Casimir inequalities for a spin-½ Heisenberg strip with two sites, one square and four pentagons per cell

Each cell n ∈ ℤ has spins aₙ and bₙ of length ½ (ħ = 1), and

H = Σₙ [2 (aₙ·aₙ₊₁ + bₙ·bₙ₊₂) + aₙ·bₙ₊₁ + bₙ·aₙ₊₂].

Bound the ground-state energy per cell, e, in exact rationals by adding angular momenta.

Bounds and percentage ranges are rounded outwards (lower ends down, upper ends up), but a fraction's decimal after ≈ is rounded to the nearest. The gap and percentages come from the printed bounds.

Averaged over n, let x = ⟨aₙ·aₙ₊₁⟩, y = ⟨aₙ·bₙ₊₁ + bₙ·aₙ₊₂⟩/2 and z = ⟨bₙ·bₙ₊₂⟩, so that e = 2x + 2y + 2z. A block here is two groups of spins, with one coupling inside each and one between them. The pairs in a group of total length A add up to [A(A + 1) − Σs(s + 1)]/2, and groups of lengths A ≥ B have a scalar product in [−B(A + 1), AB]. A block's lowest level, averaged over its images under the lattice's symmetries, is a linear inequality on the means, and a linear program combines these.

Single bonds give x ≥ −3/4, y ≥ −3/4 and z ≥ −3/4, so e ≥ −3/2 − 3/2 − 3/2 = −9/2 = −4.5.

Blocks of three spins:
- a₂·(a₁ + a₃) ≥ −½×(1 + 1), so x ≥ −1/2 (the last optimum had −3/4).
- b₂·(a₁ + a₄) ≥ −½×(1 + 1), so y ≥ −1/2 (was −3/4).
- b₃·(b₁ + b₅) ≥ −½×(1 + 1), so z ≥ −1/2 (was −3/4).
Then e = 2x + 2y + 2z ≥ −1 − 1 − 1 = −3. An optimal point is x = −1/2, y = −1/2, z = −1/2.

Blocks of four spins:
- a₂·(a₁ + a₃ + b₃) ≥ −½×(3/2 + 1), so 2x + y ≥ −5/4 (was −3/2).
- b₃·(b₁ + a₂ + b₅) ≥ −½×(3/2 + 1), so y + 2z ≥ −5/4 (was −3/2).
Then e = (2x + y) + (y + 2z) ≥ −5/4 − 5/4 = −5/2 = −2.5. An optimal point is x = −5/12, y = −5/12, z = −5/12. Such blocks of five or six gain nothing in x, y and z alone.

Bring in the uncoupled p = ⟨aₙ·bₙ + bₙ·aₙ₊₁⟩/2 and q = ⟨aₙ·aₙ₊₂⟩, which must cancel in the end:
- With a₂ + a₃ of length 0 or 1, (a₂ + a₃)·(a₁ + b₁ + b₃ + a₄) + 3 a₂·a₃ is at least 0 − 9/4 = −9/4 or −3 + 3/4 = −9/4, so 5x + 2y + 2p + 2q ≥ −9/4.
- With b₁ + a₃ of length 0 or 1, −2 a₁·(b₁ + a₃) + b₁·a₃ is at least 0 − 3/4 = −3/4 or −1 + 1/4 = −3/4, so y − 2p − 2q ≥ −3/4.
Then e = (2/5)(5x + 2y + 2p + 2q) + (4/5)(y + 2z) + (2/5)(y − 2p − 2q) + (2/5)z ≥ −9/10 − 1 − 3/10 − 1/5 = −12/5 = −2.4. An optimal point is x = −9/20, y = −1/4, z = −1/2, p = 3/40, q = 7/40.

Bring in the uncoupled r = ⟨aₙ·bₙ₊₃ + bₙ·aₙ₊₄⟩/2 and t = ⟨bₙ·bₙ₊₄⟩, which must cancel in the end:
- With a₁ + a₂ of length 0 or 1, −2 b₁·(a₁ + a₂) + a₁·a₂ is at least 0 − 3/4 = −3/4 or −1 + 1/4 = −3/4, so x − 4p ≥ −3/4.
- (a₁ + a₂ + a₃)² ≥ 3/4 (spin ½ or more) puts its three pairs' sum at or above (3/4 − 3×3/4)/2, so 2x + q ≥ −3/4.
- With b₁ + a₂ + b₅ of length ½ or 3/2, 3 b₃·(b₁ + a₂ + b₅) + b₁·a₂ + b₁·b₅ + a₂·b₅ is at least −9/4 − 3/4 = −3 or −15/4 + 3/4 = −3, so 3y + 6z + p + r + t ≥ −3.
- With a₃ + b₄ of length 0 or 1, −2 a₁·(a₃ + b₄) + a₃·b₄ is at least 0 − 3/4 = −3/4 or −1 + 1/4 = −3/4, so y − 2q − 2r ≥ −3/4.
- b₁·b₅ ≤ ½×½, so t ≤ 1/4.
Then e = (10/33)(5x + 2y + 2p + 2q) + (4/33)(x − 4p) + (2/11)(2x + q) + (1/3)(3y + 6z + p + r + t) + (5/22)(y − 2p − 2q) + (1/6)(y − 2q − 2r) − (1/3)t ≥ −15/22 − 1/11 − 3/22 − 1 − 15/88 − 1/8 − 1/12 = −151/66 ≈ −2.2879. An optimal point is x = −21/44, y = −9/44, z = −61/132, p = 3/44, q = 9/44, r = 3/44, t = 1/4.

All two-group blocks of up to six among nine consecutive spins (ordered a₁, b₁, a₂, …), with 12 unknowns, give e ≥ −2.2066 from 10 inequalities, a separate certificate that is not printed. The uncoupled p, q, r and t were picked with hindsight, by trying subsets of the means in this program's certificate.

From above, take products of blocks in which two groups at full length are coupled to their least total spin. The projection theorem gives the moments, and a bond between blocks has their product. Periods of 1, 2, 3 and 4 cells were searched.
- Single spins, repeated every four cells: point a₁, a₃, b₃, b₄ up and b₁, a₂, b₂, a₄ down. Then x = −1/4, y = (−4×1/4 + 4×1/4)/8 = 0 and z = −1/4, so e ≤ −1.
- Pairs, repeated every four cells: couple a₁ with a₂ to a singlet, so that ⟨a₁·a₂⟩ = −3/4; likewise b₁ with b₃; likewise b₂ with b₄; likewise a₃ with a₄. Then x = (−2×3/4 + 2×0)/4 = −3/8, y = 0 and z = (−2×3/4 + 2×0)/4 = −3/8, so e ≤ −3/2 = −1.5.
- Up to four spins: nothing lower was found.

Numerically, locally translation-invariant density matrices on 10 spins certify e ≥ −1.991 (0.5 s for the best cluster tried), and a matrix-product state of bond dimension 32 certifies e ≤ −1.826 (2 s). The gap between the rational bounds −2.2066 (from all two-group blocks) and −3/2 is 0.707, about 39% of |e| ≈ 1.826. By the numerical bounds, the rational lower bound's own error is 30 to 54% of that gap.

The matrix-product state has x = −0.418, y = −0.071, z = −0.425, p = 0.040, q = 0.157, r = 0.027 and t = 0.170 (uncertified). Its excess over −151/66, which includes its own error, is the sum of each inequality's slack times its multiplier:

inequality | slack | multiplier | product
5x + 2y + 2p + 2q ≥ −9/4 | 0.412 | 10/33 | 0.125
x − 4p ≥ −3/4 | 0.172 | 4/33 | 0.021
2x + q ≥ −3/4 | 0.071 | 2/11 | 0.013
3y + 6z + p + r + t ≥ −3 | 0.474 | 1/3 | 0.158
y − 2p − 2q ≥ −3/4 | 0.285 | 5/22 | 0.065
y − 2q − 2r ≥ −3/4 | 0.311 | 1/6 | 0.052
t ≤ 1/4 | 0.080 | 1/3 | 0.027

These products, from the rounded means, add up to 0.461.

With coupling J on the x and z bonds, e = Jx + 2y + Jz. Keep to coupled pairs. Other blocks then matter too:
- a₃·(b₁ + a₂ + b₄) ≥ −½×(3/2 + 1), so x + 2y ≥ −5/4.
- b₂·(a₁ + a₄ + b₄) ≥ −½×(3/2 + 1), so 2y + z ≥ −5/4.
- a₃·(b₁ + a₂ + a₄ + b₄) ≥ −½×(2 + 1), so x + y ≥ −3/4.
- b₃·(b₁ + a₂ + a₅ + b₅) ≥ −½×(2 + 1), so y + z ≥ −3/4.

J | optimal x, y, z | e ≥
0 to 1 | −1/4, −1/2, −1/4 | −1 − (1/2)J
1 to 4 | −1/2, −1/4, −1/2 | −1/2 − J